Density-matrix conditions for an 11-site piece of the triangular lattice in the Hubbard model

The sites, with one orbital each, lie on a triangular grid:

 1   2       3   4
   5   6   7       8   9
            10  11

The 13 nearest-neighbour bonds are 1–2, 3–4, 5–6–7, 8–9, 10–11, 1–5, 2–5, 2–6, 3–7, 4–8, 7–10 and 8–11. The Hamiltonian is H = −t Σ hᵢⱼ + U Σ nᵢ↑nᵢ↓, where hᵢⱼ = Σσ (c†ᵢσ cⱼσ + h.c.) hops along a bond. Here t = 1 and U = 8, so energies are in units of t.

We bound E₀, the lowest energy of this finite lattice model with 10 electrons and any spin, by minimizing ⟨H⟩ under conditions that every two-electron density matrix obeys. The dual solutions are verified in interval arithmetic.

Bounds are rounded outwards (lower ones down, upper ones up). Gaps, gains and their percentages come from the printed numbers.

The one-electron levels are −2.688, −2.092, −1.362, −1, −0.245, 0.233, 1 (twice), 1.167, 1.757 and 2.231, so 10 free electrons close a shell below a gap of 0.478. The best determinant found, which breaks spin symmetry with |n↑ − n↓| up to 0.97, gives E₀ ≤ −4.469 and a Lanczos vector of spin 0 over 213,444 determinants gives E₀ ≤ −5.969, a correlation energy of 1.500.

Averaged over spin rotations and the four permutations of the sites that preserve H, the one- and two-electron density matrices have 1645 distinct entries, which fix ⟨H⟩ and are tied by ⟨Σnᵢ⟩ = 10 and ⟨c†c(Σnᵢ − 10)⟩ = 0. Condition D asks for ⟨A†A⟩ ≥ 0 for every combination A of products cc, which gives blocks of 66 singlet and 55 triplet pairs. Alone, it lets all 45 electron pairs take the ground state of two electrons with the one-body terms divided by 9. That energy is at least −0.5342 for a singlet and −0.5312 for a triplet, so E₀ ≥ 45×(−0.5342) = −24.0390. This puts 7.25 electrons in one orbital.

Q does the same for c†c†, and G for c†c less a constant, with 121 charge and 121 spin operators. T1 and T2 ask for ⟨A†A + AA†⟩ ≥ 0 with A made of ccc or of c†cc, in which three-electron terms cancel. Here their terms lie on at most two sites or on one of the 16 connected triples. Symmetry splits the blocks further.

conditions | largest block | seconds | E₀ ≥ | gap/correlation energy
DQ | 40 | 1.9 | −10.515 | 303%
DG | 69 | 4.0 | −7.542 | 105%
DQG | 69 | 4.9 | −7.314 | 90%
DQG + T1 | 77 | 5.6 | −6.819 | 57%
DQG + T2 terms within a bond | 69 | 5.7 | −7.162 | 80%
DQG + T2 terms on any two sites | 191 | 6.5 | −6.673 | 47%
DQG + T1 + T2 | 239 | 11 | −6.394 | 28%

The optima found violate the missing conditions by these lowest eigenvalues, for A with a unit vector of coefficients over distinct products of spin orbitals.

optimum | Q (singlet, triplet) | G (charge, spin) | T1 (spin ½, 3/2) | T2 (spin ½, 3/2)
D | −3.9, −3.9 | −17, −29 | −3.3, −1.8 | −13, −12
DQ | imposed | −0.83, −0.85 | −0.15, −0.085 | −0.85, −0.85
DG | −0.081, −0.0065 | imposed | −0.078, −0.034 | −0.10, −0.065
DQG | imposed | imposed | −0.072, −0.027 | −0.10, −0.066
DQG + T1 | imposed | imposed | imposed | −0.056, −0.070

A most violated T2 operator at the DQG optimum has 1%, 62% and 37% of its weight on one, two and three sites. Of the 0.920 that T1 and T2 gain together, T1 alone brings 54% and T2 within bonds 17%. Taking one block out of DQG lowers its unrounded bound by 1.005 for D's singlets, 0.496 for G's spin block, 0.228 for Q's singlets, 0.122 for G's charge block and 0.014 for D's triplets, and by under 0.001 for Q's triplets. Some of the uncertified optimal moments compare with the symmetry-averaged trial state's as follows.

moment | DQ | DQG | all five | trial state
⟨n₁⟩ | 0.907 | 0.904 | 0.891 | 0.848
⟨n₂⟩ | 0.855 | 0.846 | 0.787 | 0.702
⟨n₃⟩ | 0.929 | 0.931 | 0.952 | 0.986
⟨n₄⟩ | 0.929 | 0.933 | 0.958 | 0.994
⟨n₆⟩ | 0.909 | 0.889 | 0.860 | 0.843
⟨n₁↑n₁↓⟩ | 0.006 | 0.016 | 0.021 | 0.023
⟨n₂↑n₂↓⟩ | 0.004 | 0.020 | 0.026 | 0.027
⟨n₃↑n₃↓⟩ | 0.016 | 0.023 | 0.035 | 0.037
⟨n₄↑n₄↓⟩ | 0.015 | 0.022 | 0.035 | 0.037
⟨n₆↑n₆↓⟩ | 0.009 | 0.022 | 0.032 | 0.037
⟨h₁₂⟩ | 0.793 | 0.689 | 0.670 | 0.723
⟨h₂₅⟩ | 0.995 | 0.776 | 0.860 | 1.099
⟨h₂₆⟩ | 0.653 | 0.649 | 0.685 | 0.688
⟨h₃₄⟩ | 1.218 | 0.785 | 0.794 | 0.760
⟨h₃₇⟩ | 0.816 | 0.704 | 0.671 | 0.550
⟨S₁·S₂⟩ | −0.518 | −0.252 | −0.198 | −0.144
⟨S₂·S₅⟩ | −0.758 | −0.183 | −0.204 | −0.284
⟨S₂·S₆⟩ | −0.308 | −0.202 | −0.179 | −0.115
⟨S₃·S₄⟩ | −1.186 | −0.416 | −0.447 | −0.518
natural occupation 4 | 1.778 | 1.398 | 1.411 | 1.420
natural occupation 5 | 1.367 | 1.096 | 1.076 | 1.211
natural occupation 6 | 0.357 | 0.717 | 0.726 | 0.777
natural occupation 7 | 0.306 | 0.458 | 0.493 | 0.574

As U varies, the first three rungs give these lower bounds.

U | best determinant | trial spin | E₀ ≤ | DQ | DG | DQG | last gap/correlation energy
−4 | −25.894 | 0 | −27.196 | −180.991 | −27.812 | −27.660 | 36%
1 | −12.448 | 0 | −12.648 | −13.222 | −12.708 | −12.693 | 23%
2 | −10.286 | 0 | −10.906 | −12.344 | −11.134 | −11.087 | 29%
4 | −7.178 | 0 | −8.416 | −11.353 | −9.122 | −9.008 | 48%
8 | −4.469 | 0 | −5.969 | −10.515 | −7.542 | −7.314 | 90%
16 | −2.962 | 0 | −4.328 | −9.943 | −6.759 | −6.313 | 145%